Limits on short-range order in an alloy on the flattened diamond lattice

The infinite flattened diamond lattice has sites (0,0,0), (1,1,1), repeated with periods (0,0,4), (2,0,2) and (0,2,2), with metric R² = 7x² + 7y² + z². A fraction θ of the sites hold solute atoms (n = 1), and the rest host atoms (n = 0). Each symmetry class of pairs has a mean P = ⟨nᵢnⱼ⟩ and a Warren–Cowley parameter α = (P − θ²)/(θ − θ²).

class | R² | example | pairs per site
1 | 15 | (0,0,0) to (1,1,1) | 2
2 | 16 | (0,0,0) to (0,0,4) | 1
3 | 23 | (0,0,0) to (−1,1,3) | 2
4 | 32 | (0,0,0) to (2,0,2) | 4

Bound α₄ from both sides, over all arrangements with (θ, α₁, α₂, α₃) = (1/4, −0.25, 0.6, −0.3), (1/4, 0.75, 0.25, 0.4) or (1/2, −0.9, 0.8, −0.9).

An inequality that holds in every state of a small cluster can be averaged over all the cluster's symmetry images. That makes it a linear constraint on the moments (θ, P₁, P₂, P₃, P₄) in any configuration, periodic or not. Below, a, b, c, … are the values on a cluster's sites, in order, and brackets give the classes of their pairs. Coexisting domains of periodic structures attain any weighted mean of their moments.

For (1/4, −0.25, 0.6, −0.3), P = (1 + 3α)/16.
Trivially P₁ ≥ 0, so α₁ ≥ −1/3. Let I be the pure host, with moments (0, 0, 0, 0, 0). Let II be solute atoms only where z ≡ 0, 2 mod 7 (14-site cell, space group I4₁/amd), with moments (2/7, 0, 0, 0, 1/7). The mixture (1/8) I + (7/8) II attains it.
On the pair a (0,0,0), b (1,1,1) [in class 1], L₁ = ⟨a(1−b)⟩ = θ − P₁ ≥ 0.
P₁ = θ − L₁ ≤ 1/4, so α₁ ≤ 1. Let III be the pure solute, with moments (1, 1, 1, 1, 1). The mixture (3/4) I + (1/4) III attains it.

Now fix α₁ = −0.25, so that P₁ = 1/64.
Trivially P₂ ≥ 0, so α₂ ≥ −1/3. Let IV be solute atoms only where x + y − z ≡ 0, 1 mod 8 (4-site cell, space group C2/m), with moments (1/2, 3/8, 0, 1/8, 1/4). The mixture (5/32) I + (77/96) II + (1/24) IV attains it.
On (0,0,0), (0,0,4) [in class 2], L₂ = ⟨b(1−a)⟩ = θ − P₂ ≥ 0.
P₂ = θ − L₂ ≤ 1/4, so α₂ ≤ 1. Let V be solute atoms only where x ≡ 0 mod 2 (2-site cell, space group I-4m2), with moments (1/2, 0, 1/2, 0, 1/2). The mixture (33/64) I + (15/32) V + (1/64) III attains it.

Now fix α₂ = 0.6, so that P₁ = 1/64 and P₂ = 7/40.
Trivially P₃ ≥ 0, so α₃ ≥ −1/3. Let VI be solute atoms only where z ≡ 0, 1, 5 mod 6 (6-site cell, space group I-4m2), with moments (1/2, 1/3, 1/6, 0, 1/6). The mixture (263/640) I + (133/640) II + (107/320) V + (3/64) VI attains it.
On the triangle a (0,0,0), b (1,1,1), c (0,0,4) [ab in class 1; ac in 2; bc in 3], the integer N = a+b−c has ⟨N⟩ = θ and ⟨N²⟩ = 3θ + 2P₁ − 2P₂ − 2P₃, so N(N−1) ≥ 0 gives L₃ = θ + P₁ − P₂ − P₃ ≥ 0.
P₃ = θ + P₁ − P₂ − L₃ ≤ 29/320, so α₃ ≤ 3/20. Let VII be solute atoms only where z ≡ 0 mod 3 (6-site cell, space group I4₁/amd), with moments (1/3, 0, 0, 1/3, 0). Let VIII be host atoms only where z ≡ 0 mod 3 (6-site cell, space group I4₁/amd), with moments (2/3, 1/3, 1/3, 2/3, 1/3). The mixture (73/160) I + (57/320) VII + (51/160) V + (3/64) VIII attains it.

Now fix α₃ = −0.3, so that P₁ = 1/64, P₂ = 7/40 and P₃ = 1/160.
Trivially P₄ ≥ 0, so α₄ ≥ −1/3. Let IX be solute atoms only where z ≡ 0 mod 5 (10-site cell, space group I4₁/amd), with moments (1/5, 0, 0, 0, 0). Let X be solute atoms only where z ≡ 0 mod 4 (4-site cell, space group P-4m2), with moments (1/4, 0, 1/4, 0, 0). Let XI be solute atoms only where z ≡ 0, 5 mod 6 (6-site cell, space group Imma), with moments (1/3, 1/6, 0, 0, 0). The mixture (3/16) IX + (7/10) X + (3/160) VII + (3/32) XI attains it.
On (0,0,0), (2,0,2), (0,0,4) [ac in 2; ab, bc in 4], (a−b+c)(a−b+c−1) ≥ 0 gives L₄ = θ + P₂ − 2P₄ ≥ 0.
P₄ = (θ + P₂ − L₄)/2 ≤ 17/80, so α₄ ≤ 4/5. Let XII be solute atoms only where x + y − z ≡ 0, 5 mod 8 (4-site cell, space group C2/m), with moments (1/2, 1/8, 0, 3/8, 1/4). The mixture (269/640) I + (119/640) II + (7/20) V + (1/320) XII + (13/320) IV attains it. These bounds on α₄ span 85% of a lone pair's range, −1/3 to 1.

For (1/4, 0.75, 0.25, 0.4), P = (1 + 3α)/16, so P₁ = 13/64, P₂ = 7/64 and P₃ = 11/80.
On a (0,0,0), b (1,1,1), c (2,0,2), d (1,−1,3), e (0,0,4) [ab, bc, cd, de in 1; ae in 2; ad, be in 3; ac, bd, ce in 4], N = a−b+c−d+e has ⟨N⟩ = θ and ⟨N²⟩ = 5θ − 8P₁ + 2P₂ − 4P₃ + 6P₄, so N(N−1) ≥ 0 gives L₅ = 2θ − 4P₁ + P₂ − 2P₃ + 3P₄ ≥ 0.
P₄ = (4P₁ + 2P₃ + L₅ − 2θ − P₂)/3 ≥ 51/320, so α₄ ≥ 31/60. Let XIII be solute atoms only where z ≡ 0, 1 mod 4 (4-site cell, space group Pmma), with moments (1/2, 1/4, 1/2, 1/4, 0). The mixture (47/80) I + (3/320) VII + (3/80) XIII + (11/40) IV + (29/320) III attains it.
P₄ = (θ + P₂ − L₄)/2 ≤ 23/128, so α₄ ≤ 5/8. The mixture (3/5) I + (3/160) V + (3/320) XII + (87/320) IV + (1/10) III attains it. These bounds on α₄ span 8.1% of a lone pair's range, −1/3 to 1. They rule out α₄ = 0.

For (1/2, −0.9, 0.8, −0.9), P = (1 + α)/4, so P₁ = 1/40, P₂ = 9/20 and P₃ = 1/40.
On the sites of L₅, N = a+b+c+d+e has ⟨N⟩ = 5θ and ⟨N²⟩ = 5θ + 8P₁ + 2P₂ + 4P₃ + 6P₄, so (N−2)(N−3) ≥ 0 gives L₆ = 3 − 10θ + 4P₁ + P₂ + 2P₃ + 3P₄ ≥ 0.
P₄ = (10θ + L₆ − 3 − 4P₁ − P₂ − 2P₃)/3 ≥ 7/15, so α₄ ≥ 13/15. The mixture (53/60) V + (1/15) XII + (1/20) VI attains it.
P₄ = (θ + P₂ − L₄)/2 ≤ 19/40, so α₄ ≤ 9/10. The mixture (9/10) V + (1/20) XII + (1/20) IV attains it. These bounds on α₄ span 1.7% of a lone pair's range, −1 to 1. They rule out α₄ = 0.

The searches whose results were kept took 0.01 s, with candidate clusters and inequalities already listed.